Hydrogen at the focus of a hard half spheroid

Let r₁ and r₂ be the distances from z = −1 and z = 1 on the axis. An electron is kept to r₁ + r₂ < 4 and z > 0, with ψ = 0 on the boundary and H = −½∇² − 1/r₂, in atomic units. Enclose E, the lowest level with L_z = 2, in the 3D continuum.

Bounds are rounded outwards (lower ones down, upper ones up), as are the least and greatest ratios before they are added. Gaps come from the printed numbers.

Removing the wall gives E ≥ −1/18. The ball of radius 1 about the nucleus fits inside, so a local-energy bound in it gives E ≤ 14.97. The ball of radius 2 contains the cavity, so a local-energy bound in it gives E ≥ 3.32750.

With ξ, η = (r₁ ± r₂)/2 and ψ = (x + iy)² f(ξ)g(η), 2r₁r₂(H − ε)ψ/ψ = α(ξ) + β(η), where
  αf = (1 − ξ²)f″ − 6ξf′ − (2εξ² + 2ξ)f,
  βg = (η² − 1)g″ + 6ηg′ + (2εη² − 2η)g.
For positive f and g that vanish at the wall, min α + min β ≥ 0 proves E ≥ ε, and max α + max β ≤ 0 proves E ≤ ε, since (H − ε)ψ/ψ then has one sign (Barta). Put ξ = 1 + t in f and η = 1 − t in g, with derivatives in t from now on. When a quotient's numerator and denominator are expanded in t^j(1 − t)^(n − j), it is a weighted mean of the ratios of their coefficients.

At ε = 6.2:
  αf = −(2t + t²)f″ − (6 + 6t)f′ − (14.4 + 26.8t + 12.4t²)f, and a finite α needs f″(1) = −4f′(1),
  f = (1 − t)(8 − t − 6t² + 3t⁴ − t⁵) = 8 − 9t − 5t² + 6t³ + 3t⁴ − 4t⁵ + t⁶,
  α = (−61.2 − 12t + 92t² − 36.8t³ − 6.8t⁴ − 10.4t⁶ + 12.4t⁷)/(8 − t − 6t² + 3t⁴ − t⁵),
  with ratios −61.2/8 ≈ −7.6500, −440.4/55 ≈ −8.0073, −1265.2/156 ≈ −8.1103, −1898.8/235 ≈ −8.0800, −1616/203 ≈ −7.9606, −786.4/101 ≈ −7.7861, −218.4/27 ≈ −8.0889, −22.8/3 ≈ −7.6000.
  βg = −(2t − t²)g″ − (6 − 6t)g′ + (10.4 − 22.8t + 12.4t²)g, and a finite β needs g″(1) = 0,
  g = (1 − t)(3 + 3t − t³) = 3 − 3t² − t³ + t⁴,
  β = (31.2 + 10.8t + 4.8t² − 9.2t³ + 22.8t⁴ − 12.4t⁵)/(3 + 3t − t³),
  with ratios 31.2/3 ≈ 10.4000, 166.8/18 ≈ 9.2667, 360/42 ≈ 8.5714, 382/47 ≈ 8.1277, 218/25 ≈ 8.7200, 48/5 ≈ 9.6000.
Since −8.111 + 8.127 > 0, E ≥ 6.2.

At ε = 6.6:
  αf = −(2t + t²)f″ − (6 + 6t)f′ − (15.2 + 28.4t + 13.2t²)f,
  f = (1 − t)(7 + 3t − 13t² + 7t³ − t⁴) = 7 − 4t − 16t² + 20t³ − 8t⁴ + t⁵,
  α = (−82.4 + 59.6t − 52t² + 55.2t³ + 38t⁴ − 64t⁵ + 13.2t⁶)/(7 + 3t − 13t² + 7t³ − t⁴),
  with ratios −82.4/7 ≈ −11.771, −434.8/45 ≈ −9.662, −990/107 ≈ −9.252, −1204.8/125 ≈ −9.638, −748.4/77 ≈ −9.719, −226.8/24 ≈ −9.450, −32.4/3 ≈ −10.800.
  βg = −(2t − t²)g″ − (6 − 6t)g′ + (11.2 − 24.4t + 13.2t²)g,
  g = (1 − t)(8 + 11t + t² − 7t³ + 2t⁴) = 8 + 3t − 10t² − 8t³ + 9t⁴ − 2t⁵,
  β = (71.6 + 88t + 108.4t² − 321.6t³ + 306.4t⁴ − 141.2t⁵ + 26.4t⁶)/(8 + 11t + t² − 7t³ + 2t⁴),
  with ratios 71.6/8 ≈ 8.950, 517.6/59 ≈ 8.773, 1622.4/176 ≈ 9.218, 2424/267 ≈ 9.079, 1946/217 ≈ 8.968, 810/90 ≈ 9.000, 138/15 ≈ 9.200.
Since −9.25 + 9.22 < 0, E ≤ 6.6.

Polynomials fitted to flatten α and β do better, and are checked exactly. Numerical solutions guide the fits and each ε. The ranges are taken at ε ≈ E, and gaps are relative to the rise 6.47 above the free level. Degrees 2 and 3 gave no enclosure.
degree | range of α | range of β | lower | upper | relative gap | seconds
4 | 0.71 | 0.57 | 6.22 | 6.61 | 0.060 | 0.2
6 | 0.017 | 0.0021 | 6.4149 | 6.4202 | 8.2e-4 | 0.1
8 | 2.4e-4 | 4.6e-4 | 6.41734 | 6.41754 | 3.1e-5 | 0.2
11 | 1.6e-7 | 3.9e-6 | 6.4174419 | 6.4174431 | 1.9e-7 | 0.2
15 | 2.4e-12 | 7.3e-9 | 6.4174424782 | 6.4174424802 | 3.1e-10 | 0.3
α and β approach the separation constants −8.931 and 8.931 (uncertified).

Scaling the wall and both foci together:
focus's z | lower | upper
0.7 | 13.732288 | 13.732289
0.9 | 8.051198 | 8.051199
1 | 6.417442 | 6.417443
1.4 | 3.060670 | 3.060671